A particle in a floor plan of 16 rectangles

· · A B · ·
· C D · · ·
· E F G H I
J K L M · ·
· N O P · ·

The columns are 1, 2, 2, 1, 1 and 1 wide, and the rows, from the top, 1, 1, 2, 2 and 2 high. Bound the lowest eigenvalue λ of the continuum −∇² in the lettered region, with ψ = 0 on its walls. Then bound the probabilities of some well-occupied rectangles.

Bounds, including those on probabilities, are rounded outwards (lower ones down, upper ones up). Gaps and the probabilities' ranges come from the printed bounds.

Enlarging the region lowers λ, so the enclosing 8×8 box gives λ ≥ π²(1/64 + 1/64) ≥ 0.3084. Rounding it into a disc of the same area 43 also lowers it (Faber–Krahn), so λ ≥ 2.4048²π/43 ≥ 0.4225. Along a wall-to-wall chord of length ℓ, the kinetic energy is at least π²/ℓ² per unit probability. Summed over the axis-parallel chords through a point, 1/ℓ² is 1/64 + 1/49 = 113/3136 in F; 1/49 + 1/49 = 2/49 in E; 1/64 + 1/36 = 25/576 in L; 1/49 + 1/36 = 85/1764 in G and K; 1/36 + 1/36 = 1/18 in M; 1/64 + 1/25 = 89/1600 in O; and no less in A, B, C, D, H, I, J, N and P. So λ ≥ 113π²/3136 ≥ 0.3556.

The inscribed 5×6 rectangle EFGKLMNOP gives λ ≤ 61π²/900 ≤ 0.6690. A better trial state mixes the normalized ground states of two rectangles, each extended by zero: u₁ on EFGKLMNOP (5×6, level 0.6690) and u₂ on CDEFKLNO (4×7, level 0.8183). Where they overlap, (∫uᵢuⱼ, ∫∇uᵢ·∇uⱼ) is (0.896, 0.535) for u₁u₂. These are rounded to the safe side, and ψ = 10u₁ + 3u₂ has ∫ψ² ≥ 162.76 and ∫|∇ψ|² ≤ 106.3647, so λ ≤ 0.6536.

Hersch's method gives each shared edge its own number p, and adds p∫ψ² over that edge to the energy on one side and −p∫ψ² on the other, which changes nothing in total. Each rectangle then separates into intervals with these Robin coefficients at their ends (∞ at walls), and λ is at least the lowest rectangle's level. The table gives each interval's two coefficients and its ground state, with rounded constants and coordinates measured within the rectangle, and adds up the exact levels, each rounded down.

rectangle | x ends: ground state | y ends: ground state | level ≥
A | (∞, 3.06): sin(1.36x) | (−1.4, ∞): sinh(1.14(1−y)) | 1.853 − 1.301 = 0.552
B | (−3.06, ∞): sinh(3.05(1−x)) | (∞, ∞): sin(πy) | −9.280 + 9.869 = 0.589
C | (∞, −0.58): sinh(0.352x) | (−0.77, ∞): sin(0.812(1−y)) | −0.124 + 0.659 = 0.535
D | (0.58, ∞): sin(1.04(2−x)) | (−0.85, 1.4): sinh(0.737(1−y) + 0.59) | 1.081 − 0.544 = 0.537
E | (∞, −0.15): sin(0.676x) | (−0.21, 0.77): sin(0.293(2−y) + 0.36) | 0.457 + 0.085 = 0.542
F | (0.15, 0.74): cos(0.580x − 0.25) | (−0.08, 0.85): sin(0.453(2−y) + 0.49) | 0.336 + 0.205 = 0.541
G | (−0.74, 1.4): sinh(0.556(1−x) + 0.42) | (0.26, ∞): sin(0.923(2−y)) | −0.310 + 0.851 = 0.541
H | (−1.4, 1.57): sinh(1.39(1−x) + 1.4) | (∞, ∞): sin(πy/2) | −1.931 + 2.467 = 0.536
I | (−1.57, ∞): sinh(1.38(1−x)) | (∞, ∞): sin(πy/2) | −1.918 + 2.467 = 0.549
J | (∞, −1.57): sinh(1.38x) | (∞, ∞): sin(πy/2) | −1.918 + 2.467 = 0.549
K | (1.57, −0.14): sin(0.495x + 0.31) | (0.47, 0.21): cos(0.542y − 0.71) | 0.244 + 0.293 = 0.537
L | (0.14, 0.79): cos(0.584x − 0.24) | (0.37, 0.08): cos(0.440y − 0.70) | 0.341 + 0.193 = 0.534
M | (−0.79, ∞): sin(0.777(1−x)) | (0.31, −0.26): sinh(0.232y + 0.97) | 0.604 − 0.054 = 0.550
N | (∞, −0.12): sin(0.701x) | (∞, −0.47): sin(0.211y) | 0.490 + 0.044 = 0.534
O | (0.12, 0.9): sin(0.594(2−x) + 0.58) | (∞, −0.37): sin(0.430y) | 0.352 + 0.185 = 0.537
P | (−0.9, ∞): sin(0.542(1−x)) | (∞, −0.31): sin(0.514y) | 0.294 + 0.264 = 0.558

Hence λ ≥ 0.534, set by L and N. Subdividing tightens this. Each row below uses the optimal p on its grid for the lower bound, and Rayleigh–Ritz with piecewise biquadratic functions for the upper one. Graded parts grow as 1:3:5:… from both ends.

parts per side | numbers p | functions | lower | upper | gap/upper | time
1 | 20 | 41 | 0.538 | 0.571 | 5.8% | 10 ms
2 equal | 104 | 209 | 0.546 | 0.566 | 3.5% | 30 ms
4 equal | 464 | 929 | 0.5547 | 0.5642 | 1.7% | 70 ms
8 equal | 1952 | 3905 | 0.5591 | 0.5635 | 0.78% | 0.3 s
8 graded | 1952 | 3905 | 0.5610 | 0.5631 | 0.37% | 0.2 s
16 graded | 8000 | 16001 | 0.56237 | 0.56295 | 0.10% | 1.2 s

The certificate's 0.534 closes 79% of the gap between Faber–Krahn's 0.4225 and the upper bound 0.56295.

Add a potential ±v where the ground state has probability P. As a trial state it gives λ(±v) ≤ λ ± vP, so with λ ≤ 0.56295, Hersch's lower bounds on λ(+v) and λ(−v) confine P.

place | v | λ(+v) ≥ | λ(−v) ≥ | proved range of P | best trial state
L | 0.1 | 0.59230 | 0.52984 | 29.3% to 33.2% | 31.3%
F | 0.1 | 0.58108 | 0.54078 | 18.1% to 22.2% | 20.1%
K | 0.1 | 0.57995 | 0.54245 | 17.0% to 20.5% | 18.7%
E | 0.1 | 0.57211 | 0.55089 | 9.1% to 12.1% | 10.6%